Temple's inequality for hard-core bosons on a graph of five sites and six bonds

The bonds ⟨ij⟩ are 1–2, 1–3, 2–3, 2–4, 3–4, 4–5. N bosons, at most one to a site, have H = Σ [V nᵢnⱼ − t(bᵢ†bⱼ + bⱼ†bᵢ)]. Enclose the lowest eigenvalue E₀ for
  (a) N = 3; t = 2; V = −1
  (b) N = 3; t = 1; V = −2
  (c) N = 3; t = 1; V = 2

Bounds on energies and overlaps are rounded outwards (lower ones down, upper ones up). Percentages come from the rounded numbers as printed.

(a) No off-diagonal element is positive, so by Perron–Frobenius some ground state is nonnegative and has every symmetry. Up to the site permutation (2 3), the amplitudes (with their weights) are ψ₁ on 11100 (1), ψ₂ on 11010 (2), ψ₃ on 11001 (2), ψ₄ on 10011 (1), ψ₅ on 01110 (1), ψ₆ on 01101 (1), ψ₇ on 01011 (2). The weight w counts the configurations that share an amplitude. H is symmetric for the squared norm Σ wψ², and ⟨H⟩ = Σ wψ(Hψ)/Σ wψ². On the amplitudes, H acts as
  (Hψ)₁ = −3ψ₁ − 4ψ₂
  (Hψ)₂ = −2ψ₁ − 4ψ₂ − 2ψ₃ − 2ψ₅
  (Hψ)₃ = −2ψ₂ − 3ψ₃ − 2ψ₄ − 2ψ₆
  (Hψ)₄ = −4ψ₃ − ψ₄ − 4ψ₇
  (Hψ)₅ = −4ψ₂ − 3ψ₅ − 2ψ₆
  (Hψ)₆ = −4ψ₃ − 2ψ₅ − ψ₆ − 4ψ₇
  (Hψ)₇ = −2ψ₄ − 2ψ₆ − 4ψ₇

Delete row and column 3. What is left maps (3, 3, 2, 3, 2, 2) to (−21, −24, −10, −25, −16, −16), so none of its levels is below the smallest entry-by-entry ratio of the second vector to the first (Barta). By interlacing, the second level of these equations is at least β = −25/3. Then ⟨(H − E₀)(H − β)⟩ ≥ 0 gives E₀ ≥ ⟨H⟩ − σ²/(β − ⟨H⟩), for a state of variance σ² with ⟨H⟩ < β (Temple), while E₀ ≤ ⟨H⟩.

ψ = (2, 3, 3, 2, 3, 3, 2) has Hψ = (−18, −28, −25, −22, −27, −29, −18), and
  ⟨ψ|ψ⟩ = 4 + 18 + 18 + 4 + 9 + 9 + 8 = 70
  ⟨ψ|Hψ⟩ = −36 − 168 − 150 − 44 − 81 − 87 − 72 = −638
  ⟨Hψ|Hψ⟩ = 324 + 1568 + 1250 + 484 + 729 + 841 + 648 = 5844
So ⟨H⟩ = −638/70 = −319/35 ≤ −9.1142 and σ² = 5844/70 − (638/70)² ≈ 0.4155. In terms of the three sums, Temple's bound is (β⟨ψ|Hψ⟩ − ⟨Hψ|Hψ⟩)/(β⟨ψ|ψ⟩ − ⟨ψ|Hψ⟩), so E₀ ≥ [−(25/3)·(−638) − 5844]/[−(25/3)·70 + 638] = −791/82 ≥ −9.6464.

ψ = (10, 15, 14, 12, 15, 16, 11) has Hψ = (−90, −138, −128, −112, −137, −146, −100), and
  ⟨ψ|ψ⟩ = 100 + 450 + 392 + 144 + 225 + 256 + 242 = 1809
  ⟨ψ|Hψ⟩ = −900 − 4140 − 3584 − 1344 − 2055 − 2336 − 2200 = −16559
  ⟨Hψ|Hψ⟩ = 8100 + 38088 + 32768 + 12544 + 18769 + 21316 + 20000 = 151585
So ⟨H⟩ = −16559/1809 ≤ −9.1536 and σ² = 151585/1809 − (16559/1809)² ≈ 0.0051. Then E₀ ≥ [−(25/3)·(−16559) − 151585]/[−(25/3)·1809 + 16559] ≥ −9.1600. This state's squared overlap with the ground state is at least (β − ⟨H⟩)/(β − E₀) (Eckart), and so by the lower bound at least 0.992.

Hence −9.1600 ≤ E₀ ≤ −9.1536, a gap of 0.10% of the trial energy's depth below the best unsymmetrized configuration (at −3). Numerically (uncertified) E₀ ≈ −9.15427, so the lower bound has 90% of the slack.

(b) Now
  (Hψ)₁ = −6ψ₁ − 2ψ₂
  (Hψ)₂ = −ψ₁ − 5ψ₂ − ψ₃ − ψ₅
  (Hψ)₃ = −ψ₂ − 3ψ₃ − ψ₄ − ψ₆
  (Hψ)₄ = −2ψ₃ − 2ψ₄ − 2ψ₇
  (Hψ)₅ = −2ψ₂ − 6ψ₅ − ψ₆
  (Hψ)₆ = −2ψ₃ − ψ₅ − 2ψ₆ − 2ψ₇
  (Hψ)₇ = −ψ₄ − ψ₆ − 5ψ₇

Delete row and column 2. What is left maps (1, 2, 3, 5, 4, 4) to (−6, −13, −18, −34, −25, −27), so β = −34/5.

ψ = (3, 3, 1, 1, 4, 1, 1) has Hψ = (−24, −23, −8, −6, −31, −10, −7), and
  ⟨ψ|ψ⟩ = 9 + 18 + 2 + 1 + 16 + 1 + 2 = 49
  ⟨ψ|Hψ⟩ = −72 − 138 − 16 − 6 − 124 − 10 − 14 = −380
  ⟨Hψ|Hψ⟩ = 576 + 1058 + 128 + 36 + 961 + 100 + 98 = 2957
So ⟨H⟩ = −380/49 ≤ −7.7551 and σ² = 2957/49 − (380/49)² ≈ 0.2053. Then E₀ ≥ [−(34/5)·(−380) − 2957]/[−(34/5)·49 + 380] = −1865/234 ≥ −7.9701.

ψ = (10, 9, 3, 2, 12, 4, 2) has Hψ = (−78, −70, −24, −14, −94, −30, −16), and
  ⟨ψ|ψ⟩ = 100 + 162 + 18 + 4 + 144 + 16 + 8 = 452
  ⟨ψ|Hψ⟩ = −780 − 1260 − 144 − 28 − 1128 − 120 − 64 = −3524
  ⟨Hψ|Hψ⟩ = 6084 + 9800 + 1152 + 196 + 8836 + 900 + 512 = 27480
So ⟨H⟩ = −3524/452 = −881/113 ≤ −7.7964 and σ² = 27480/452 − (3524/452)² ≈ 0.0117. Then E₀ ≥ [−(34/5)·(−3524) − 27480]/[−(34/5)·452 + 3524] = −4396/563 ≥ −7.8082. This state's squared overlap with the ground state is at least 0.988.

Hence −7.8082 ≤ E₀ ≤ −7.7964, a gap of 0.66% of the trial energy's depth below the best unsymmetrized configuration (at −6). Numerically E₀ ≈ −7.7981, so the lower bound has 86% of the slack.

(c) Now
  (Hψ)₁ = 6ψ₁ − 2ψ₂
  (Hψ)₂ = −ψ₁ + 3ψ₂ − ψ₃ − ψ₅
  (Hψ)₃ = −ψ₂ + ψ₃ − ψ₄ − ψ₆
  (Hψ)₄ = −2ψ₃ + 2ψ₄ − 2ψ₇
  (Hψ)₅ = −2ψ₂ + 6ψ₅ − ψ₆
  (Hψ)₆ = −2ψ₃ − ψ₅ + 2ψ₆ − 2ψ₇
  (Hψ)₇ = −ψ₄ − ψ₆ + 3ψ₇

Delete row and column 3. What is left maps (1, 1, 1, 1, 2, 1) to (4, 1, 0, 2, 1, 0), so β = 0.

ψ = (0, 1, 4, 4, 1, 4, 2) has Hψ = (−2, −2, −5, −4, 0, −5, −2), and
  ⟨ψ|ψ⟩ = 2 + 32 + 16 + 1 + 16 + 8 = 75
  ⟨ψ|Hψ⟩ = −4 − 40 − 16 − 20 − 8 = −88
  ⟨Hψ|Hψ⟩ = 4 + 8 + 50 + 16 + 25 + 8 = 111
So ⟨H⟩ = −88/75 ≤ −1.1733 and σ² = 111/75 − (88/75)² ≈ 0.1033. Then E₀ ≥ [−111]/[88] = −111/88 ≥ −1.2614.

ψ = (1, 4, 13, 12, 3, 13, 6) has Hψ = (−2, −5, −16, −14, −3, −15, −7), and
  ⟨ψ|ψ⟩ = 1 + 32 + 338 + 144 + 9 + 169 + 72 = 765
  ⟨ψ|Hψ⟩ = −2 − 40 − 416 − 168 − 9 − 195 − 84 = −914
  ⟨Hψ|Hψ⟩ = 4 + 50 + 512 + 196 + 9 + 225 + 98 = 1094
So ⟨H⟩ = −914/765 ≤ −1.1947 and σ² = 1094/765 − (914/765)² ≈ 0.0026. Then E₀ ≥ [−1094]/[914] = −547/457 ≥ −1.1970. This state's squared overlap with the ground state is at least 0.998.

Hence −1.1970 ≤ E₀ ≤ −1.1947, a gap of 0.072% of the trial energy's depth below the best unsymmetrized configuration (at 2). Numerically E₀ ≈ −1.19541, so the lower bound has 69% of the slack.